Bosons with frustrated hopping on the triangular superlattice at filling 1

Each site of the infinite triangular superlattice (a triangular lattice with A on one of its three sublattices and B on the others) holds any number of bosons, n = b†b. An A site (1/3 of all) has 6 AB bonds, and a B site has 3 AB bonds and 3 BB bonds.
H = Σ_AB K_ij + 3 Σ_BB K_ij + Σ u_i, with K_ij = b_i†b_j + h.c. and u = 15n(n − 1), to which B sites add 6n.
Bound e, the lowest energy per site at mean density ⟨n⟩ = 1.

Bounds and percentage ranges are rounded outwards (lower ends down, upper ends up). Gaps and other percentages come from the printed numbers.

Anderson's bound writes H as a sum of overlapping cluster Hamiltonians h, each at least its lowest level. A chemical potential handles the density: replacing u by v = u − 5n shifts e by −5. Each h conserves N = Σ n, so small N can be diagonalized (levels at or near the minimum are rounded down, to certified floors). For the tail of large N, h is bounded by a sum of one-site floors, since ±K_ij ≤ n_i + n_j.
An AB bond, from A to B, has h = K₁₂ + (1/6)v₁ + (1/12)v₂. On |0, 2⟩, |1, 1⟩, |2, 0⟩ it is [8/3, √2, 0; √2, −3/4, √2; 0, √2, 10/3]. For N = 0…2 the lowest levels are 0, −1.475, −1.6203. For whole n the floor is 2.5n² − (13/3)n ≥ 2n − 23/6 on A and 1.25n² − (13/6)n ≥ 2n − 10/3 on B, so h ≥ 2N − 43/6, which is at least −1.1667 from N = 3 on.
A BB bond has h = 3K₁₂ + ¼(v₁ + v₂). On |0, 2⟩, |1, 1⟩, |2, 0⟩ it is [8, 3√2, 0; 3√2, 1/2, 3√2; 0, 3√2, 8]. For N = 0…2 the lowest levels are 0, −2.75, −2.8255. For whole n the floor is 3.75n² − 6.5n ≥ 5n − 8 on each end, so h ≥ 5N − 16, which is at least −1 from N = 3 on.
So e ≥ 5 + 2 × (−1.6203) − 2.8255 ≥ −1.067.

Trial states bound e from above. The best Gutzwiller product of one-site states that was found has n = 1 on A, and probabilities P(0), P(1), … ≈ 0.125, 0.754, 0.118, 0.003, <0.001, … with |⟨b⟩| = 0.76 on B; its phases are optimized over a 3-site cell. From its unrounded amplitudes, on-site energy 6.548 and hopping −3.482 give e ≤ 3.066. Products of clusters of 2 and 1 sites, holding 1/3 of the BB bonds, give 2.962. Those of 3 and 1 sites, holding 4/9 of the BB bonds, give 2.922. Those of 4 and 1 sites, holding 1/3 of the AB bonds and 4/9 of the BB bonds, give 2.891.

In the table, a cluster's bonds first have equal weights within a class, each with its share of its ends. Then each u, n and bond gets its own weight. The chemical potential is optimized for every entry. Sectors up to the listed N are certified one by one. Gaps from the reweighted bounds to 2.891 are relative to T = 3.48, the size of the hopping energy in the cluster product.
clusters | sites | N ≤ | states in the largest sector | e ≥ (equal) | e ≥ (reweighted) | gap | seconds
bonds | 2, 2 | 24 | 25 | −1.060 | −1.001 | 112% | 0.4
pairs of adjacent bonds of one class | 3, 3, 3 | 6 | 28 | −0.165 | 0.041 | 82% | 0.5
triangles | 3 | 6 | 28 | 0.991 | 0.991 | 55% | 0.06
two triangles on one bond | 4, 4 | 8 | 165 | 1.309 | 1.635 | 36% | 0.8

Once averaged over the lattice's symmetries, a state has the same ⟨n⟩, ⟨u⟩ and ⟨K⟩ throughout each class, and reweighting exploits that. The optimum of the equally weighted two triangles on one bond has these uncertified averages (leaving out a cluster whose bonds' best weights are nearly 0, where any missing share lies):
part | averages | its best share of the class's u or K
α: 1 A site of degree 3 | ⟨n⟩ = 1.00, ⟨u⟩ = 0.49 | 0.99
β: 1 B site of degree 3 | ⟨n⟩ = 1.00, ⟨u⟩ = 9.54 | 0.71
γ: 2 B sites of degree 2 | ⟨n⟩ = 1.00, ⟨u⟩ = 8.79 | 0.29
1 AB bond α–β | ⟨K⟩ = 0.32 | 0.52
2 AB bonds α–γ | ⟨K⟩ = −0.56 | 0.48
2 BB bonds β–γ | ⟨K⟩ = −1.42 | 1.00
After reweighting, ⟨u⟩ = 0.22 on A sites, ⟨u⟩ = 8.75 on B sites, ⟨K⟩ = −0.21 on AB bonds and ⟨K⟩ = −1.29 on BB bonds. Leaving the weights of n, of u or of the bonds unoptimized gives 1.455, 1.375 or 1.385. With all weights free, also making equivalent sites agree on every P(n) up to n = 4 gives 1.637. Thus 1.637 ≤ e ≤ 2.891, and the Gutzwiller bound is too high by 5.0% to 42% of T.

With the hopping scaled by s, using reweighted two triangles on one bond:
s | e ≥ | Gutzwiller e ≤ | its largest |⟨b⟩|
1/4 | 3.842 | 4.000 | 0
1/2 | 3.371 | 4.000 | 0
3/4 | 2.615 | 3.788 | 0.59
5/4 | 0.499 | 2.101 | 0.83
3/2 | −0.746 | 1.002 | 0.87
2 | −3.440 | −1.419 | 0.92
As e is concave in s, the true hopping energy at s = 1 is at least (−3.44 − 2.891)/1 = −6.331 and at most (2.891 − 3.842)/0.75 = −1.268.